Cutting a C₂₄H₁₆ hydrocarbon with five hexagons into fragments: lower bounds in the Hubbard model

The molecule is C₂₄H₁₆, with the SMILES c1ccc(-c2ccc3c4ccccc4c4ccccc4c3c2)cc1. Its 24 carbons, numbered in that order, have one π orbital each, and the 28 bonds are 1–2–…–22, 23–24, 1–24, 4–23, 5–22, 8–21, 9–14 and 15–20. The Hamiltonian is H = −t Σ hᵢⱼ + U Σ nᵢ↑nᵢ↓, where hᵢⱼ = Σσ (c†ᵢσ cⱼσ + h.c.) hops along a bond. Here t = 1 and U = 4, so energies are in units of t.

We bound E₀, the lowest energy of this finite lattice model with 24 π electrons, using interacting pieces of at most six atoms.

Bounds are rounded outwards (lower ones down, upper ones up), unless marked “about”. Gaps and percentages come from the printed numbers.

From above, the best determinant found, which breaks spin symmetry with |n↑ − n↓| up to 0.77, gives −12.918 and a matrix-product state of bond dimension 300 gives E₀ ≤ −15.876, with a hopping energy of −27.3. For a lower bound, put xᵢ = nᵢ − 1 and qᵢ = xᵢ²/2. Since Σxᵢ = 0, the on-site terms equal 4Σqᵢ. If H is cut into pieces, E₀ is at least the sum of their lowest eigenvalues, each taken over all electron numbers N and spins S (Anderson's bound).

Start with the bonds. Each term is shared equally among those of the 28 pieces that contain it. Like pieces share a row.

piece | how many | N, S | energy ≥
−h₁₂ + 2(q₁ + q₂) | 11 | 2, 0 | −1.2361
−h₃₄ + 2q₃ + (4/3)q₄ | 10 | 2, 0 | −1.3334
−h₄₅ + (4/3)(q₄ + q₅) | 7 | 2, 0 | −1.4416

So E₀ ≥ −11×1.2361 − 10×1.3334 − 7×1.4416 = −37.0223. The pieces' ground states disagree: ⟨q₄⟩ is 0.154 in {3, 4} but 0.171 in {4, 5} (the symmetry-averaged trial state has 0.129). Moving a little of a term to the piece where it contributes the higher energy raises the sum.

The next table tunes the shares, then adds a free-electron piece that spans the whole graph (its minimum is −Σ|one-electron levels|), and then lets overlapping pieces trade terms Sᵢ·Sⱼ, xᵢxⱼ and longer hops that cancel in the sum. A linking piece is a bond that those rings miss, with its neighbours if that makes at most six.

pieces | how many | atoms in each | equal | tuned | free piece | trades | gap/hopping energy | seconds
bonds | 28 | 2 | −37.03 | −36.93 | −28.03 | −28.03 | 45% | 1.7
stars (an atom and its neighbours) | 24 | 3–4 | −22.10 | −19.33 | −19.33 | −19.24 | 12% | 2.5
connected triples | 40 | 3 | −24.30 | −22.16 | −21.63 | −21.61 | 21% | 6.8
hexagons with linking pieces | 6 | 6 | −20.09 | −19.47 | −19.14 | −18.99 | 11% | 9.9
connected sets of four | 67 | 4 | −24.14 | −18.79 | −18.79 | −18.16 | 8.4% | 77
bonds with all their neighbours | 28 | 4–6 | −21.64 | −18.36 | −18.36 | −17.67 | 6.6% | 57

For the bonds with all their neighbours, the three steps remove 57%, 0% and 12% of the equal shares' gap. The connected sets of four end above the hexagons with linking pieces, although the latter have up to six atoms. Without the free piece, the tuned bonds do worse than simply dropping U, which gives about −33.66.

Here is a whole certificate on the hexagons with linking pieces, with the shares from the column “free piece” rounded. A piece's slack is its mean in the trial state less its bound.

piece | copies | N, S | energy ≥ | slack
−(h₁₂ + h₁,₂₄ + h₂₃ + h₂₃,₂₄) − 0.4(h₃₄ + h₄,₂₃) + 4(q₁ + q₂ + q₂₄) + 3.6(q₃ + q₂₃) − 0.2q₄ | 1 | 6, 0 | −3.004 | 0.081
−0.6(h₃₄ + h₄,₂₃) − h₄₅ − 0.5h₅₆ − 0.4h₅,₂₂ + 0.4(q₃ + q₂₃) + 4.2q₄ + 3.6q₅ + 0.5q₆ | 1 | 6, 0 | −1.891 | 0.319
−0.5h₅₆ − 0.6h₅,₂₂ − h₆₇ − 0.8(h₇₈ + h₂₁,₂₂) − 0.3h₈,₂₁ + 0.4q₅ + 3.5q₆ + 4(q₇ + q₂₂) + 2.1(q₈ + q₂₁) | 1 | 6, 0 | −2.550 | 0.379
−0.6(h₈₉ + h₁₄,₁₅) − 0.4(h₈,₂₁ + h₉,₁₄ + h₁₅,₂₀) − 0.5h₂₀,₂₁ + 1.9(q₈ + q₂₁) + 2.3q₉ + 2.1(q₁₄ + q₁₅ + q₂₀) | 1 | 6, 0 | −1.798 | 1.089
−0.8(h₉,₁₀ + h₁₃,₁₄) − 0.3h₉,₁₄ − (h₁₀,₁₁ + h₁₁,₁₂ + h₁₂,₁₃) + 1.7q₉ + 4(q₁₀ + q₁₁ + q₁₂ + q₁₃) + 1.9q₁₄ | 1 | 6, 0 | −3.053 | 0.267
−0.8(h₁₅,₁₆ + h₁₉,₂₀) − 0.3h₁₅,₂₀ − (h₁₆,₁₇ + h₁₇,₁₈ + h₁₈,₁₉) + 1.9(q₁₅ + q₂₀) + 4(q₁₆ + q₁₇ + q₁₈ + q₁₉) | 1 | 6, 0 | −3.032 | 0.273
−0.2(h₇₈ + h₉,₁₀ + h₁₃,₁₄ + h₁₅,₁₆ + h₁₉,₂₀ + h₂₁,₂₂) − 0.4(h₈₉ + h₁₄,₁₅) − 0.3(h₈,₂₁ + h₉,₁₄ + h₁₅,₂₀) − 0.5h₂₀,₂₁ | 1 | free | −3.895 | 0.939

So E₀ ≥ −3.004 − 1.891 − 2.550 − 1.798 − 3.053 − 3.032 − 3.895 = −19.223. The slacks add up to 3.347, which is this certificate's gap, and 33% of that lies in the piece on {8, 9, 14, 15, 20, 21}. The best entry in the table of all the cuts gives −17.67 ≤ E₀ ≤ −15.876.